Temple and Schur bounds for Ni₄ as a triangle with a dangling site

All 4 sites are Ni²⁺ (s = 1). H = Σ J Sᵢ·Sⱼ over 4 bonds (model values, cm⁻¹):
J = 10 on 1–2, 1–3, 2–3
J = 4 on 3–4
Bound E(S), the lowest energy of total spin S, and find the ground state's spin.

Bounds are rounded outwards (lower ones down, upper ones up), and the squared elements w and the terms of Schur's sum are rounded up. Errors and differences come from the printed numbers.

With S(…) summing spins, H is H₀ = 10 S₁·S₃ + 10 S(1,3)·S₂ plus V = 4 S₃·S₄. If S(1,3) and S(1,2,3) have spins a and b, H₀ has Kambe's levels ε = 5 b(b+1) − 30. Also 4 S₃·S₄ ≥ −4×1×(1 + 1) = −8.

By Weyl, a sector's nth level is at least its nth ε − 8; ρ is this bound for n = 2. Its first Kambe state has ⟨H⟩ = η ≥ E, where each bond of V adds J × projection factors × the dot product of the groups it joins. V's squared elements w to other states follow from 6j symbols, and only nonzero ones are listed. Temple gives E ≥ η − Σw/(ρ − η) if η < ρ. The Schur complement gives E ≥ L if L < ρ and Σ w/(ε − 8 − L) ≤ η − L.

S = 1, 6 multiplets: (a, b) = (1, 0) at ε = −30, (0, 1) at −20, (1, 1) at −20, (2, 1) at −20, …
  η = −30 + 0 = −30, and ρ = −28.
  To (0, 1) at −20: w = 4²×4/9 < 7.1112
  To (1, 1) at −20: w = 4²×1/3 < 5.3334
  To (2, 1) at −20: w = 4²×5/9 < 8.8889
  Temple: E ≥ −30 − 21.3335/2 ≥ −40.67, worse than Weyl's −38.
  Schur: L = −33.73 works, as 7.1112/5.73 + 5.3334/5.73 + 8.8889/5.73 ≤ 1.2411 + 0.9308 + 1.5513 = 3.7232 ≤ 3.73.

S = 0, 3 multiplets: (a, b) = (0, 1) at ε = −20, (1, 1) at −20, (2, 1) at −20.
  η = −20 + 0 = −20. The lowest ε is degenerate, so Weyl's E ≥ −28 stands.

S = 2, 6 multiplets: (a, b) = (0, 1) at ε = −20, (1, 1) at −20, (2, 1) at −20, (1, 2) at 0, …
  η = −20 + 0 = −20. The lowest ε is degenerate, so Weyl's E ≥ −28 stands.

Diagonalization certifies −32.1549 ≤ E(1) ≤ −32.1548. Errors from that upper end, relative to η − E ≈ −30 + 32.1548 = 2.1548, with Schur and Ritz keeping the lowest Kambe states exactly:
  Weyl: ≥ −38 (271%)
  Temple: ≥ −40.67 (395%)
  1 state: ≥ −33.73 (73%), ≤ −30 (100%)
  4 states: ≥ −32.1587 (0.18%), ≤ −32.110 (2.1%)
Second-order perturbation theory, −30 − 7.1112/10 − 5.3334/10 − 8.8889/10 ≈ −32.133, is too high by 1.0% of η − E.

For other spins Weyl gives E(3) ≥ −8 from (1, 2), E(4) ≥ 22 from (2, 3). So S = 1 is lowest, by between −28 + 32.1548 = 4.1548 and −20 + 32.1549 = 12.1549 cm⁻¹.